Ising model on the hcp lattice, with J₁, J₁′, J₄, W and h

The infinite hcp lattice consists of the integer points (x, y, z) with x − y ≡ 0 mod 3 for even z and x − y ≡ 1 mod 3 for odd z, with metric R² = x² + xy + y² + 2z². Each site has a spin σ = ±1, and H = Σ J σᵢσⱼ + Σ W σᵢσⱼσₖ − Σ h σᵢ, counting each pair once, with couplings labelled by symmetry class. W acts on every image of the equilateral triangle (0,0,0), (1,1,0), (−1,2,0) (1 per site).

class | R² | example | pairs per site
1 | 3 | (0,0,0) to (1,1,0), Δz = 0 | 3
1′ | 3 | (0,0,0) to (1,0,1), Δz = ±1 | 3
4 | 9 | (0,0,0) to (2,1,1), Δz = ±1 | 6

Bound the ground-state energy per site, E₀, for (J₁, J₁′, J₄, W, h) = (4, −3, 1, 1, 1), (3, 1, −1, −1, 2), (6, −5, 2, −3, 5), (3, 1, −1, 1, 18) and (4, 1, −1, 1, 19).

With spatial averages M = ⟨σ⟩, C = ⟨σᵢσⱼ⟩ and T = ⟨σᵢσⱼσₖ⟩, the energy per site is E = 3J₁C₁ + 3J₁′C₁′ + 6J₄C₄ + WT − hM. An inequality that holds in every state of a small cluster can be averaged over all the cluster's symmetry images. That makes it a linear constraint on these moments in any configuration, periodic or not. Below, a, b, c, … are the values on a cluster's sites, in order, and brackets give the classes of their pairs. Each step adds a constraint that the last optimum violates, and minimizes E again. The steps were picked from a wider search, with the final certificate known.

For (4, −3, 1, 1, 1), E = −M + 12C₁ − 9C₁′ + 6C₄ + T. Term by term, E ≥ −29 at the moments (M, C₁, C₁′, C₄, T) = (1, −1, 1, −1, −1).
On the pair a (0,0,0), b (2,1,1) [in class 4], L₁ = ⟨(1−a)(1−b)⟩ = 1 − 2M + C₄ ≥ 0. It was −2 at the last optimum; now linear programming gives E ≥ −28 at (0, −1, 1, −1, −1).
On the equilateral triangle a (0,0,0), b (1,1,0), c (1,0,1) [ab in class 1; ac, bc in 1′], ⟨(a+b−c)²⟩ = 3 + 2C₁ − 4C₁′ ≥ 1, as the sum is odd, so L₂ = 1 + C₁ − 2C₁′ ≥ 0. It was −2; now E ≥ −19 at (0, −1, 0, −1, −1).
On (0,0,0), (−1,2,0), (2,1,1) [ab in 1; ac, bc in 4], (a+b+c)² ≥ 1 gives L₃ = 1 + C₁ + 2C₄ ≥ 0. It was −2; now E ≥ −27/2 at (1/2, −1, 0, 0, −1).
On (0,0,0), (1,1,0), (−1,2,0) [all pairs in class 1], (a+b+c)² ≥ 1 gives L₄ = 1 + 3C₁ ≥ 0. It was −2; now E ≥ −31/3 at (1/3, −1/3, 1/3, −1/3, −1).
On the regular tetrahedron a (2,−1,0), b (0,0,0), c (1,1,0), d (1,0,1) [ab, ac, bc in 1; ad, bd, cd in 1′], ⟨(a+b+c−d−1)²⟩ = 5 − 4M + 6C₁ − 6C₁′ ≥ 1, so L₅ = 2 − 2M + 3C₁ − 3C₁′ ≥ 0. It was −2/3; now E ≥ −10 at (0, −1/3, 1/3, −1/3, −1).
On (0,0,0), (1,1,0), (−1,2,0) [all pairs in class 1; abc in T], L₆ = ⟨(1+a)(1+b)(1+c)⟩ = 1 + 3M + 3C₁ + T ≥ 0. It was −1; now E ≥ −65/7 at (1/7, −1/7, 3/7, −3/7, −1).
The certificate is E + 65/7 = (15/7)L₂ + 3L₃ + (11/7)L₅ + (5/7)L₆ + (2/7)(1 + T), in which no term is negative. From above, a search of periodic cells suggests σ = −1 only where 2x − 4y + 7z ≡ 0, 1, 2, 3, 6, 11 mod 14 (14-site cell). Per cell 24 of 42, 12 of 42 and 60 of 84 pairs are antiparallel, which matches the optimum, so E₀ = −65/7.
Relative to the ordering energy (a uniformly random configuration’s energy minus this one’s), 65/7, the gap went 212%, 202%, 105%, 45%, 11%, 7.7%, 0, and dropping one constraint reopens it to 18% (L₂), 40% (L₃), 11% (L₅) or 7.7% (L₆). For general couplings the multipliers are (9J₄ − 9J₁ − 15J₁′ − 3h)/7 on L₂, 3J₄ on L₃, (6J₁ + 3J₁′ − 6J₄ + 2h)/7 on L₅, (4J₁ + 2J₁′ − 4J₄ − h)/7 on L₆ and (4J₄ + 7W + h − 4J₁ − 2J₁′)/7 on (1 + T). Varying h alone, the proof holds for −1 ≤ h ≤ 6.

For (3, 1, −1, −1, 2), E = −2M + 9C₁ + 3C₁′ − 6C₄ − T. With L₁ to L₆, E ≥ −15 at (1, −1/3, −1, 1, 1).
On (0,0,0), (1,1,0) [in class 1], L₇ = ⟨(1−a)(1−b)⟩ = 1 − 2M + C₁ ≥ 0. It was −4/3; now E ≥ −41/3 at (1/3, −1/3, −1, 1, 1).
On the sites of L₃, (a+b−c)² ≥ 1 gives L₈ = 1 + C₁ − 2C₄ ≥ 0. It was −4/3; now E ≥ −29/3 at (1/3, −1/3, −1, 1/3, 1).
On the sites of L₂, (a+b+c)² ≥ 1 gives L₉ = 1 + C₁ + 2C₁′ ≥ 0. It was −4/3; now E ≥ −23/3 at (1/3, −1/3, −1/3, 1/3, 1).
On the sites of L₆, L₁₀ = ⟨(1−a)(1−b)(1−c)⟩ = 1 − 3M + 3C₁ − T ≥ 0. It was −2; now E ≥ −19/3 at (−1/3, −1/3, −1/3, 1/3, 1).
On the sites of L₅, ⟨(a+b+c+d+1)²⟩ = 5 + 8M + 6C₁ + 6C₁′ ≥ 1, so L₁₁ = 2 + 4M + 3C₁ + 3C₁′ ≥ 0. It was −4/3; now E ≥ −6 at (0, −1/3, −1/3, 1/3, 0).
The certificate is E + 6 = (3/8)L₄ + 3L₈ + (9/8)L₉ + L₁₀ + (1/4)L₁₁. Take σ = −1 only where y + 2z ≡ 0, 1 mod 4 (8-site cell). Per cell 16 of 24, 16 of 24 and 16 of 48 pairs are antiparallel, which matches the optimum, so E₀ = −6.
Relative to the ordering energy, 6, the gap went 150%, 128%, 61%, 28%, 5.6%, 0, and dropping one constraint reopens it to 67% (L₈), 20% (L₉), 28% (L₁₀) or 5.6% (L₁₁). Dropping just L₄ costs nothing. As C₄ = 1/3 + (1/6)L₄ − (1/2)L₈, any configuration within ε of E₀ has 1/3 − (1/6)ε ≤ C₄ ≤ 1/3 + (4/9)ε.

For (6, −5, 2, −3, 5), E = −5M + 18C₁ − 15C₁′ + 12C₄ − 3T. With L₁ to L₁₁, E ≥ −83/5 at (1/5, 1/5, 3/5, −3/5, 1).
On (0,0,0), (1,1,0), (0,−1,1) [ab in 1; ac in 1′; bc in 4], (b+c−a)² ≥ 1 gives L₁₂ = 1 − C₁ − C₁′ + C₄ ≥ 0. It was −2/5; now E ≥ −33/2 at (0, 0, 1/2, −1/2, 1).
On the tetrahedron a (0,0,0), b (1,1,0), c (−1,2,0), d (0,−1,1), add these lines, whose means follow the arrows:
  a − (b + c) − 2d → −3M
  bc − (ab + ac) → −C₁
  −2ad → −2C₁′
  2(bd + cd) → 4C₄
  −abc → −T
Over 2⁴ states the least sum is −3, so L₁₃ = 3 − 3M − C₁ − 2C₁′ + 4C₄ − T ≥ 0. It was −1; now E ≥ −115/7 at (−1/7, −1/7, 3/7, −3/7, 1).
The certificate is E + 115/7 = (52/7)L₂ + (41/7)L₃ + (67/42)L₁₀ + (1/14)L₁₃ + (4/3)(1 − T). Take σ = +1 only where 2x − 4y + 7z ≡ 0, 1, 2, 3, 6, 11 mod 14 (14-site cell). Per cell 24 of 42, 12 of 42 and 60 of 84 pairs are antiparallel, which matches the optimum, so E₀ = −115/7.
Relative to the ordering energy, 115/7, the gap went 1.0%, 0.43%, 0, and dropping one constraint reopens it to 27% (L₂), 24% (L₃), 9.6% (L₁₀) or 0.43% (L₁₃). For general couplings the multipliers are (3J₁ − 9J₁′ − 3J₄ − h)/7 on L₂, (6J₁ + 3J₁′ + 15J₄ − 2h)/7 on L₃, (18J₁ + 9J₁′ − 18J₄ + 8h)/42 on L₁₀, (6J₄ + 2h − 6J₁ − 3J₁′)/14 on L₁₃ and (−3W − h)/3 on (1 − T). Varying h alone, the proof holds for 9/2 ≤ h ≤ 9.

For (3, 1, −1, 1, 18), E = −18M + 9C₁ + 3C₁′ − 6C₄ + T. With L₁ to L₁₃, E ≥ −19 at (1, 1, −1, 1, −1).
On (0,0,0), (1,0,1) [in class 1′], L₁₄ = ⟨(1−a)(1−b)⟩ = 1 − 2M + C₁′ ≥ 0. It was −2; now E ≥ −13 at (1, 1, 1, 1, −1).
On (0,0,0), (1,1,0), (−1,2,0), add:
  −(a + b + c) → −3M
  −(ab + ac + bc) → −3C₁
  3abc → 3T
Over 2³ states the least sum is −3, so L₁₅ = 1 − M − C₁ + T ≥ 0. It was −2, but (1/3, −1/3, −1/3, 1/3, −1) still reaches −13.
On the sites of L₅, ⟨(a+b+c+d−1)²⟩ = 5 − 8M + 6C₁ + 6C₁′ ≥ 1, so L₁₆ = 2 − 4M + 3C₁ + 3C₁′ ≥ 0. It was −4/3; now E ≥ −25/2 at (1/2, 0, 0, 1/2, −1/2).
On a (0,0,0), b (1,1,0), c (−1,2,0), d (0,3,0), e (1,0,1), f (−1,1,1), g (2,1,1), k (0,2,1), add:
  −7(a + b + c + e + f + k) → −42M
  3(bd + cd + eg + gk) + 2(ab + ac + bc + ef + ek + fk) → 24C₁
  4af + ae + be + bk + cf + ck − 3(bg + dk) → 3C₁′
  −3(ag + cg + de + df) → −12C₄
  ak + bf + ce − 3dg → 0, in a further class 2, with R² = 6
  2(abc + efk) → 4T
Over 2⁸ states the least sum is −27, so L₁₇ = 27 − 42M + 24C₁ + 3C₁′ − 12C₄ + 4T ≥ 0. It was −2; now E ≥ −12 at (2/3, 1/3, 1/3, 2/3, 0).
The certificate is E + 12 = (3/2)L₇ + (3/2)L₈ + (9/4)L₁₄ + (1/4)L₁₇. Take σ = −1 only where 4x − y ≡ 0, 7 mod 18 (12-site cell). Per cell 12 of 36, 12 of 36 and 12 of 72 pairs are antiparallel, which matches the optimum, so E₀ = −12.
Relative to the ordering energy, 12, the gap went 58%, 8.3%, 8.3%, 4.2%, 0, and dropping one constraint reopens it to 7.9% (L₈), 25% (L₁₄) or 4.2% (L₁₇). Dropping just L₇ costs nothing. The simpler choice of σ = −1 only where y + 2z ≡ 0 mod 4 (8-site cell) has moments (1/2, 0, 0, 1/3, −1/2), so the certificate's nonzero term is L₈ = 1/3, and it lies (3/2)·(1/3) = 1/2 above the lower bound.

For (4, 1, −1, 1, 19), E = −19M + 12C₁ + 3C₁′ − 6C₄ + T. With L₁ to L₁₇, E ≥ −209/17 at (8/17, 1/51, −1/17, 26/51, −6/17).
On a (0,0,0), b (1,1,0), c (−1,2,0), d (2,2,0), e (0,3,0), f (1,0,1), g (−1,1,1), k (2,1,1), l (0,2,1), m (1,3,1), add:
  −(c + e + f + k) − 3(a + d + g + m) − 4(b + l) → −24M
  2(ce + fk) + ab + ac + bc + bd + be + de + fg + fl + gl + kl + km + lm → 16C₁
  2(ag + bl + dm) → 6C₁′
  −2(ak + ck + cm + df + ef + eg) → −12C₄
  abc + bde + fgl + klm → 4T
Over 2¹⁰ states the least sum is −18, so L₁₈ = 9 − 12M + 8C₁ + 3C₁′ − 6C₄ + 2T ≥ 0. It was −22/51; now E ≥ −253/21 at (23/42, 1/7, 2/21, 4/7, −3/14).
On a cluster of 8 sites, optimized weights (not listed), checked on all 2⁸ states, give L₁₉ = 18 − 27M + 12C₁ + 12C₁′ − 12C₄ + T ≥ 0. It was −1; now E ≥ −12 at (1/2, 0, 0, 1/3, −1/2).
The certificate is E + 12 = (3/4)L₇ + (3/4)L₁₀ + (1/6)L₁₇ + (1/2)L₁₈ + (1/12)L₁₉. Take σ = −1 only where y + 2z ≡ 0 mod 4 (8-site cell). Per cell 12 of 24, 12 of 24 and 16 of 48 pairs are antiparallel, which matches the optimum, so E₀ = −12.
Relative to the ordering energy, 12, the gap went 2.5%, 0.40%, 0, and dropping one constraint reopens it to 3.6% (L₁₀), 1.2% (L₁₇), 1.5% (L₁₈) or 0.40% (L₁₉). Dropping just L₇ costs nothing. The simpler choice of σ = −1 only where y ≡ 0 mod 3 (6-site cell) has moments (1/3, −1/3, 1/9, 1/9, −1), so the certificate's nonzero term is L₁₉ = 4, and it lies (1/12)·4 = 1/3 above the lower bound.

The searches whose results were kept took 2 s.